A sum of squares for a compass model on an infinite decorated chain of three sites per cell

Each site has a spin ½ with Pauli matrices X, Y, Z, and a string is a product of these. H is the sum of h over all shifts of the site numbers by multiples of 3. Enclose the ground-state energy per cell, e₀, for
  (a) h = −3Y₁Y₃ − 3X₂X₃ − Z₂Z₆ − 3X₃X₄ − 3Z₃Z₅
  (b) h = −2X₁X₃ − 2Z₂Z₃ − Z₂Z₆ − 2Y₃Y₄ − X₃X₅
  (c) h = −Y₁Y₃ − X₂X₃ − 2Z₂Z₆ − X₃X₄ − Z₃Z₅

Bounds are rounded outwards (lower ones down, upper ones up). Unless stated otherwise, percentages come from the rounded numbers as printed.

(a) Giving each term its own lowest eigenvalue, e₀ ≥ −13. The aim is to write the energy as a constant plus squares A†A, whose means cannot be negative. H is unchanged by shifts. Average the ground state over them, and write ≃ between operators that then have equal means. In A†A, two strings with real coefficients leave a cross term only if they commute, and a relative factor i reverses that. Take
  A₁ = 4 − 2Z₂Z₆ − Y₄Y₆ − 3X₂X₄
    A₁² = 30 − 16Z₂Z₆ − 8Y₄Y₆ − 24X₂X₄ ≃ 30 − 16Z₂Z₆ − 8Y₁Y₃ − 24X₂X₄
  A₂ = 11 − 6Y₁Y₃ − 6X₂X₃ − 3X₃X₄ − 7Z₃Z₅ − 2iY₁Z₃X₄ + 2iY₃X₄Z₅ + 2X₂X₄
    A₂†A₂ = 263 − 120Y₁Y₃ − 144X₂X₃ − 142X₃X₄ − 142Z₃Z₅ + 80X₂X₄ − 4X₂Z₃X₄Z₅
Let W = 3A₁² + A₂†A₂, and compare it with the energy term by term:
operator | coefficient in W | in 48h
Y₁Y₃ | 3·(−8) − 120 = −144 | −144
X₂X₃ | −144 | −144
Z₂Z₆ | 3·(−16) = −48 | −48
X₃X₄ | −142 | −144
Z₃Z₅ | −142 | −144
X₂X₄ | 3·(−24) + 80 = 8 | 0
X₂Z₃X₄Z₅ | −4 | 0
1 | 3·30 + 263 = 353 | 0
So 48h ≃ W − 353 − 2X₃X₄ − 2Z₃Z₅ − 8X₂X₄ + 4X₂Z₃X₄Z₅. As ⟨W⟩ ≥ 0 and no string's mean exceeds 1 in size, e₀ ≥ (−353 − 2 − 2 − 8 − 4)/48 = −123/16 = −7.6875.

For an upper bound, take the state (unnormalized, with Z = 1 on ↑), repeated every three sites:
  4|↑↑↑⟩ + 3|↑↑↓⟩ + 4|↑↓↑⟩ + 3|↑↓↓⟩ + 3|↓↑↑⟩ + 4|↓↑↓⟩ + 3|↓↓↑⟩ + 4|↓↓↓⟩ on sites 3, 4 and 5, with ⟨X₃⟩ = ⟨X₅⟩ = ⟨X₃X₄⟩ = 24/25, ⟨Y₃⟩ = ⟨Z₃⟩ = ⟨Y₄⟩ = ⟨Z₅⟩ = 0, ⟨Z₃Z₅⟩ = 7/25
A term's mean is the product of its parts' means in the blocks. This gives ⟨h⟩ = −3·(24/25)·(24/25) − 3·(24/25) − 3·(7/25) = −6.4848.

Hence −7.6875 ≤ e₀ ≤ −6.4848, a gap of 19% of the trial energy's depth below the spectrum's mean (at 0). A ring of 12 sites gives −7.119 (uncertified). Of the unrounded lower bound's slack in that ring, in shares rounded to add up, the squares in turn hold 44%, 26%, and the leftover terms 30%.

(b) Term by term, e₀ ≥ −8. Average as before. Take
  A₁ = 3 − 6Y₃Y₄ + 4iZ₂X₃Y₄ − 2iX₁Z₃Y₄ − 3iZ₃Y₄X₅
    A₁†A₁ = 74 − 36Y₃Y₄ − 48Z₂Z₃ − 24X₁X₃ − 36X₃X₅ + 12X₁X₅
  A₂ = 3 − 2X₁X₅ − 2Z₂Z₅
    A₂² = 17 − 12X₁X₅ − 12Z₂Z₅
  A₃ = 4X₄ − 6X₆ − 3iZ₂Y₆ − 2iZ₅Y₆ + 3iZ₆Y₇
    A₃†A₃ = 74 − 48X₄X₆ − 36Z₂Z₆ − 24Z₅Z₆ − 36Y₆Y₇ + 12Z₂Z₅ ≃ 74 − 48X₁X₃ − 36Z₂Z₆ − 24Z₂Z₃ − 36Y₃Y₄ + 12Z₂Z₅
Let W = A₁†A₁ + A₂² + A₃†A₃:
operator | in W | in 36h
X₁X₃ | −24 − 48 = −72 | −72
Z₂Z₃ | −48 − 24 = −72 | −72
Z₂Z₆ | −36 | −36
Y₃Y₄ | −36 − 36 = −72 | −72
X₃X₅ | −36 | −36
X₁X₅ | 12 − 12 = 0 | 0
Z₂Z₅ | −12 + 12 = 0 | 0
1 | 74 + 17 + 74 = 165 | 0
So 36h ≃ W − 165. As ⟨W⟩ ≥ 0, e₀ ≥ −55/12 ≥ −4.5834.

For an upper bound, take these blocks side by side, repeated every three sites:
  |↑⟩ + 7|↓⟩ on site 2, with ⟨X₂⟩ = 7/25, ⟨Z₂⟩ = −24/25
  |↑↑⟩ + 3|↑↓⟩ + 6|↓↑⟩ + 5|↓↓⟩ on sites 3 and 4, with ⟨X₃⟩ = 42/71, ⟨Z₃⟩ = −51/71, ⟨X₄⟩ = 66/71, ⟨Y₃Y₄⟩ = 26/71
This gives ⟨h⟩ = −2·(66/71)·(42/71) − 2·(−24/25)·(−51/71) − (−24/25)·(−51/71) − 2·(26/71) − (42/71)·(7/25) ≤ −4.0665.

Hence −4.5834 ≤ e₀ ≤ −4.0665, a gap of 13% of the trial energy's depth below the spectrum's mean (at 0). A ring of 12 sites gives −4.217. The squares hold 44%, 22%, 34%.

(c) Term by term, e₀ ≥ −6. Average as before. Take
  A₁ = 4 − Y₁Y₃ − 3X₂X₃ − 3Z₃Z₅ − 2iY₂X₃Z₆
    A₁†A₁ = 39 − 8Y₁Y₃ − 24X₂X₃ − 24Z₃Z₅ + 4Y₁Y₂Z₃Z₆ − 12Z₂Z₆ − 12Y₂Y₃Z₅Z₆
  A₂ = 9 − 10Z₂Z₆ − iY₁X₂Z₃ + 3iX₂Y₃Z₅ − 4iZ₂Y₄X₆ + 6iZ₂Y₆X₇
    A₂†A₂ = 243 − 180Z₂Z₆ − 20Y₁Y₂Z₃Z₆ + 60Y₂Y₃Z₅Z₆ − 80Y₄Y₆ − 120X₆X₇ ≃ 243 − 180Z₂Z₆ − 20Y₁Y₂Z₃Z₆ + 60Y₂Y₃Z₅Z₆ − 80Y₁Y₃ − 120X₃X₄
Let W = 5A₁†A₁ + A₂†A₂:
operator | in W | in 120h
Y₁Y₃ | 5·(−8) − 80 = −120 | −120
X₂X₃ | 5·(−24) = −120 | −120
Z₂Z₆ | 5·(−12) − 180 = −240 | −240
X₃X₄ | −120 | −120
Z₃Z₅ | 5·(−24) = −120 | −120
Y₁Y₂Z₃Z₆ | 5·4 − 20 = 0 | 0
Y₂Y₃Z₅Z₆ | 5·(−12) + 60 = 0 | 0
1 | 5·39 + 243 = 438 | 0
So 120h ≃ W − 438. Thus e₀ ≥ −3.65.

For an upper bound, start from the uniform mixture with Z₃Z₅ = Z₂Z₆ = 1, repeated every three sites. With c = cos θ and s = sin θ, U = exp(iθG/2) has U†PU = cP + i·sPG if P anticommutes with G. Apply U, with all its repeats, in turn for
  G = Z₂Y₄X₆, c₁ = 24/25, s₁ = 7/25
  G = Y₃X₄Z₅, c₂ = 24/25, s₂ = −7/25
Only products of the fixed strings have nonzero means in the starting state, so ⟨Y₁Y₃⟩ = s₁c₂ = 168/625, ⟨X₂X₃⟩ = 0, ⟨Z₂Z₆⟩ = ⟨Z₃Z₅⟩ = c₁c₂ = 576/625, ⟨X₃X₄⟩ = −c₁s₂ = 168/625. This gives ⟨h⟩ = −168/625 − 2·(576/625) − 168/625 − 576/625 = −3.3024.

Hence −3.65 ≤ e₀ ≤ −3.3024, a gap of 11% of the trial energy's depth below the spectrum's mean (at 0). A ring of 12 sites gives −3.416. The squares hold 42%, 58%.